Free energy of the spin-½ Heisenberg antiferromagnet on the kagome lattice with two types of bond at T = 4

The infinite kagome lattice has sites A, B and C in each cell (x,y). With a bare letter meaning cell 0, the bonds of type 1 are the translates of A–B, A–B(−1,0), A–C and A–C(0,−1); those of type 2 are the translates of B–C and B–C(1,−1). Each site has Pauli matrices σ = (X, Y, Z), and H is the sum of σᵢ·σⱼ over bonds of type 1 and (1/2) σᵢ·σⱼ over bonds of type 2. Bound f = −T ln tr e^(−H/T) per site.

Bounds are rounded outwards (lower ones down, upper ones up). Gaps and their scale Δ come from the printed numbers, and Δ is rounded up.

Cover the lattice with copies of a tile of N sites. The product of their Gibbs states gives Nf ≤ −T ln tr e^(−H_tile/T) + ⟨cut bonds⟩ (Gibbs–Bogoliubov). For a lower bound, put bonds related by H's symmetries in one class, and divide each coupling in the tile by the share of its class that the tiles keep. H is then the mean of that tiling's symmetric images, and as f is concave in H, Nf is at least the scaled tile's free energy.

The tile 1 = A, 2 = B, 3 = C has these levels.
total spin 1/2: −7/2, −3/2
total spin 3/2: 5/2
The trace is 2e^(7/8) + 2e^(3/8) + 4e^(−5/8) ≈ 9.8488, and the cut bonds average zero, so f ≤ −3.0497. Scaling 1–2, 1–3, 2–3 by 2 makes the trace 2e^(7/4) + 2e^(3/4) + 4e^(−5/4) ≈ 16.89, so f ≥ −3.7690.

The tile 1 = A, 2 = B, 3 = C, 4 = A(0,1), 5 = B(0,1), 6 = C(0,1), repeated by (1,0) and (0,2), has these levels.
total spin 0: the characteristic polynomial has the factor E³ + 8E² − 10E − 124, and the levels are −5 − √7, −6.774, −4.935, −5 + √7, 3.709
total spin 1: −7.809, −5.568, −5.103, −3.146, −1.682, −0.615, 0.249, 1.302, 4.372
total spin 2: the characteristic polynomial has the factor E³ − 4E² − 10E + 20, and the levels are −2.644, 0, 1.459, 2, 5.185
total spin 3: 6
With them unrounded, the trace is 3e^(1.95) + e^(1.91) + e^(1.69) + 3e^(1.39) + 3e^(1.28) + … ≈ 106.54, so f ≤ −3.1123. Scaling 1–2, 1–3, 3–4, 4–5, 4–6 by 8/5 and 2–3, 5–6 by 2 makes the trace e^(3.18) + 3e^(3.03) + e^(2.66) + 3e^(2.30) + 3e^(2.20) + … ≈ 220.82, so f ≥ −3.5983.

These are the bounds from the tiles found to keep the most squared coupling, with times that leave out that search.
N | bonds kept | f ≥ | f ≤ | time
3 | 3 of 6 | −3.7690 | −3.0497 | 0.01 s
6 | 7 of 12 | −3.5983 | −3.1123 | 0.03 s
9 | 12 of 18 | −3.5262 | −3.1317 | 0.06 s
12 | 18 of 24 | −3.4490 | −3.1726 | 2 s

Now order the sites by y, then x, then letter. Give each a shield, a few earlier sites, and let h be its bonds to earlier sites. By strong subadditivity, f is at least the mean over sites of ⟨h⟩ − T[S(site and shield) − S(shield)]. Each term alone is at least −T ln λmax(R), where R is e^(−h/T) traced over the site.
A has the earlier neighbours B(−1,0), C(0,−1), and R has eigenvalues 2.000, 2.621 (×3). Its shield then grows by C(1,−1), C(−1,0), C(2,−1), C(−2,0).
B has the earlier neighbours A, C(1,−1), and R has eigenvalues 2.061, 2.354 (×3). Its shield then grows by C(2,−1), C(−1,0), C(3,−1), C(−2,0).
C has the earlier neighbours B, A, and R has eigenvalues 2.061, 2.354 (×3). Its shield then grows by C(−1,0), C(−2,0), C(1,−1), C(2,−1).
So −(4/3) ln(2.621 × 2.354 × 2.354) gives f ≥ −3.57. The Markov entropy decomposition instead minimizes that mean over density matrices that agree wherever their images under H's symmetries overlap, with shields grown to k sites. Its gap to the best tiling's f ≤ −3.1726 is given relative to Δ = 0.554, the most that the best lower bound lets f lie below −T ln 2.
k | unknown averages | f ≥ | gap/Δ | time
2 | 3 | −3.3326 | 29% | 0.09 s
3 | 14 | −3.3268 | 28% | 0.1 s
4 | 63 | −3.3265 | 28% | 0.3 s
5 | 183 | −3.3264 | 28% | 1 s
6 | 601 | −3.3264 | 28% | 10 s

These are some uncertified averages in the density matrices that attain those bounds, with a dash where none of them holds the sites.
average | k = 2 | k = 3 | k = 6
⟨XX⟩ on A, B | −0.246 | −0.252 | −0.253
⟨XX⟩ on B, C | −0.085 | −0.060 | −0.058
⟨ZZ⟩ on A, C(1,−1) | 0.196 | 0.013 | 0.012
⟨ZZ⟩ on B(−1,0), C(1,−1) | – | −0.006 | −0.002
⟨ZZ⟩ on C(0,−1), C(1,−1) | – | −0.005 | −0.005
⟨ZZ⟩ on A, C(2,−1) | – | 0.015 | 0.001

For comparison, the high-temperature series −T ln 2 − (9/4)T⁻¹ − (5/12)T⁻² + (437/96)T⁻³ is no bound. It is set beside the bounds on f here.
T | k = 5 ≥ | tiles ≤ | series
16 | −11.233 | −11.196 | −11.231
8 | −5.829 | −5.755 | −5.824
4 | −3.327 | −3.172 | −3.290
2 | −2.383 | −2.061 | −2.046
1 | −2.178 | −1.642 | 1.192